Choosing moments to bound the energy of a seven-site cluster with 12 bonds in the Hubbard model

The seven sites have one orbital each, and the 12 bonds are 1–2–…–7, 1–5, 1–7, 2–6, 3–6, 4–7 and 5–7. The Hamiltonian is H = −t Σ hᵢⱼ + U Σ nᵢ↑nᵢ↓, where hᵢⱼ = Σσ (c†ᵢσ cⱼσ + h.c.) hops along a bond. Here t = −1 and U = 2, so energies are in units of |t|.

E₀ is the lowest energy of this finite lattice model with seven electrons. Which of 11 families of constraints raise a lower bound on it most?

Bounds are rounded outwards (lower ones down, upper ones up), and in the table of candidates, shares between 1.5% and 2% are rounded down. Unless stated otherwise, gaps and percentages come from the printed numbers.

The one-electron levels are −2.5037, −1.6180, −1, −0.1914, 0.6180, 1.1914 and 3.5037, so seven free electrons leave an open shell, with one in the orbital at −0.1914, at a total of −10.43. With the interaction, the best determinant found gives E₀ ≤ −7.00241, and a Lanczos vector of spin 1/2 over 1225 determinants gives E₀ ≤ −7.31085. Their difference, 0.30844, serves as the correlation energy.

A ground state chosen with total Sᶻ = ½ makes the matrix ⟨A†B⟩ positive semidefinite for A, B in any list of operators, and has ⟨A†(Σnᵢ − 7)⟩ = ⟨A†(Sᶻ − ½)⟩ = 0, so the least ⟨H⟩ under these conditions is a lower bound. The first list has 1, cᵢσ, nᵢ, nᵢ↑nᵢ↓, cᵢ↑cᵢ↓, the spins Sᵢ and their adjoints. Averaging over the four permutations of the sites that preserve H leaves 133 unknown moments, and the bound is −9.87535. No state has the optimal moments found. They make site 2 empty, single and double with probabilities p₀ = 0.000, p₁ = 1.000 and p₂ = 0.000, for which Cauchy–Schwarz limits √(⟨h₁₂⟩² + ⟨h₂₃⟩² + ⟨h₂₆⟩²) to √(8p₁)(√p₀ + √p₂) = 0.00, yet they have √(1.099² + 0.813² + 1.065²) = 1.73.

At site 1 the equations of motion are
  [c₁↑, H] = c₂↑ + c₅↑ + c₇↑ + 2n₁↓c₁↑,
  [n₁↓c₁↑, H] = 2n₁↓c₁↑ + (n₁↓c₂↑ − S⁻₁c₂↓ + c†₂↓c₁↑c₁↓) + (n₁↓c₅↑ − S⁻₁c₅↓ + c†₅↓c₁↑c₁↓) + (n₁↓c₇↑ − S⁻₁c₇↓ + c†₇↓c₁↑c₁↓).
They suggest some of these 11 candidates, each taken together with adjoints, spin-rotated images and i ↔ j:
- Hubbard operators: nᵢ↓cᵢ↑ on the 7 sites
- bond hops: c†ᵢσ cⱼσ′ on the 12 bonds
- bond pairs: cᵢσ cⱼσ′ on the 12 bonds
- spin-dressed electrons: Sᶻᵢcⱼ↑ + S⁻ᵢcⱼ↓ on the 12 bonds
- charge-dressed electrons: nᵢcⱼ↑ on the 12 bonds
- pair-dressed holes: c†ⱼ↓cᵢ↑cᵢ↓ on the 12 bonds
- spin-3/2 operators: S⁺ᵢcⱼ↓ on the 12 bonds
- electron triples: cᵢ↑cᵢ↓cⱼ↑ on the 12 bonds
- distant spin dressings: Sᶻᵢcₖ↑ + S⁻ᵢcₖ↓ on the 9 pairs i, k two bonds apart
- distant hops: c†ᵢσ cₖσ′ on the 9 pairs i, k two bonds apart
- three-site density matrices: ρ ⪰ 0 on the 22 connected triples

Each round tries every candidate left. The table gives the share of the remaining gap that it closes, and the best is kept. A row ends when its family is kept. We stop after six rounds. Figures for sets whose bounds aren't printed use unrounded values.

candidate | round 1 | round 2 | round 3 | round 4 | round 5 | round 6
Hubbard operators | 85%
bond hops | 76% | 31% | 7% | 6% | 4% | 4%
bond pairs | 45% | 4% | 0% | 0% | 0% | 0%
spin-dressed electrons | <0.1% | 72%
charge-dressed electrons | 50% | 34% | 34% | 25% | 26%
pair-dressed holes | 36% | 24% | 21% | 18% | 16% | 44%
spin-3/2 operators | 0.1% | 2% | 28% | 30%
electron triples | 0% | 0% | 0.3% | 0.2% | 0.1% | <0.1%
distant spin dressings | <0.1% | 26% | 54%
distant hops | 15% | 0% | 1.9% | 1% | 1% | 1%
three-site density matrices | 69% | 50% | 37% | 21% | 17% | 16%

round | added | moments | largest block | seconds for the kept set | E₀ ≥ | gap/correlation energy
1 | Hubbard operators | 187 | 11 | 0.08 | −7.70745 | 129%
2 | spin-dressed electrons | 507 | 18 | 0.4 | −7.42015 | 35%
3 | distant spin dressings | 901 | 25 | 1.5 | −7.36143 | 16%
4 | spin-3/2 operators | 1333 | 35 | 3.5 | −7.34624 | 11%
5 | charge-dressed electrons | 1984 | 45 | 12 | −7.33706 | 8.5%
6 | pair-dressed holes | 2778 | 55 | 17 | −7.32562 | 4.8%

The spin-dressed electrons work together with the Hubbard operators: they raise the bound by under 0.001 in round 1, but by 0.28730 in round 2. Once the Hubbard operators are in, the gain from bond hops falls from 1.948 to 0.123. Leaving one family out of the final set multiplies its gap by 20 (Hubbard operators), 6.1 (spin-dressed electrons), 2.3 (distant spin dressings), 1.39 (spin-3/2 operators), 2.0 (charge-dressed electrons) and 1.77 (pair-dressed holes).

Here are some uncertified moments of the optima found, beside the symmetry-averaged trial state's. Spin correlations are left out where the energy needn't fix them yet.

moment | round 1 | round 2 | round 6 | trial state
⟨n₁⟩ | 0.953 | 0.873 | 0.866 | 0.865
⟨n₂⟩ | 0.945 | 0.896 | 0.889 | 0.888
⟨n₅⟩ | 1.099 | 1.234 | 1.246 | 1.248
⟨n₆⟩ | 1.006 | 0.994 | 0.998 | 1.000
⟨n₁↑n₁↓⟩ | 0.103 | 0.107 | 0.120 | 0.123
⟨n₂↑n₂↓⟩ | 0.133 | 0.135 | 0.144 | 0.147
⟨n₅↑n₅↓⟩ | 0.188 | 0.329 | 0.341 | 0.344
⟨n₆↑n₆↓⟩ | 0.120 | 0.138 | 0.144 | 0.146
⟨h₁₂⟩ | −1.014 | −1.149 | −1.177 | −1.185
⟨h₁₅⟩ | −0.700 | −0.676 | −0.671 | −0.671
⟨h₂₃⟩ | −1.045 | −0.987 | −1.018 | −1.026
⟨h₂₆⟩ | −0.820 | −0.776 | −0.751 | −0.749
⟨h₅₆⟩ | −0.516 | −0.521 | −0.518 | −0.517
⟨h₅₇⟩ | −1.104 | −1.397 | −1.436 | −1.443
⟨S₁·S₂⟩ | – | −0.195 | −0.196 | −0.195
⟨S₁·S₅⟩ | – | −0.069 | −0.050 | −0.049
⟨S₂·S₃⟩ | – | −0.132 | −0.130 | −0.130
⟨S₂·S₆⟩ | – | −0.095 | −0.082 | −0.079
⟨S₅·S₆⟩ | – | −0.054 | −0.029 | −0.028
⟨S₅·S₇⟩ | – | −0.268 | −0.276 | −0.275

With the multipliers checked in interval arithmetic, the families kept give −7.32562 ≤ E₀ ≤ −7.31085. For other values of U, here is the bracket with the first list and Hubbard operators, and the share of it that one more family closes.

U | −8 | −2 | 1 | 4 | 8 | 16
E₀ ≤ | −29.130 | −14.275 | −8.780 | −4.988 | −2.814 | −1.551
E₀ ≥ | −30.620 | −14.609 | −8.874 | −6.151 | −4.262 | −2.504
bond hops | 1% | 17% | 26% | 14% | 6% | 3%
bond pairs | 0% | 0% | 0% | 2% | 0.1% | 0%
spin-dressed electrons | 9% | 24% | 64% | 68% | 67% | 78%
charge-dressed electrons | 29% | 40% | 47% | 16% | 12% | 9%
pair-dressed holes | 19% | 31% | 27% | 10% | 5% | 4%
spin-3/2 operators | 0.5% | 3% | 5% | 1% | 1% | 1%
electron triples | 0% | 0% | 0% | 0% | 0% | 0%
distant spin dressings | 8% | 21% | 30% | 19% | 15% | 10%
distant hops | 0.1% | <0.1% | 0% | 0% | 0% | 0%
three-site density matrices | 44% | 52% | 48% | 39% | 35% | 38%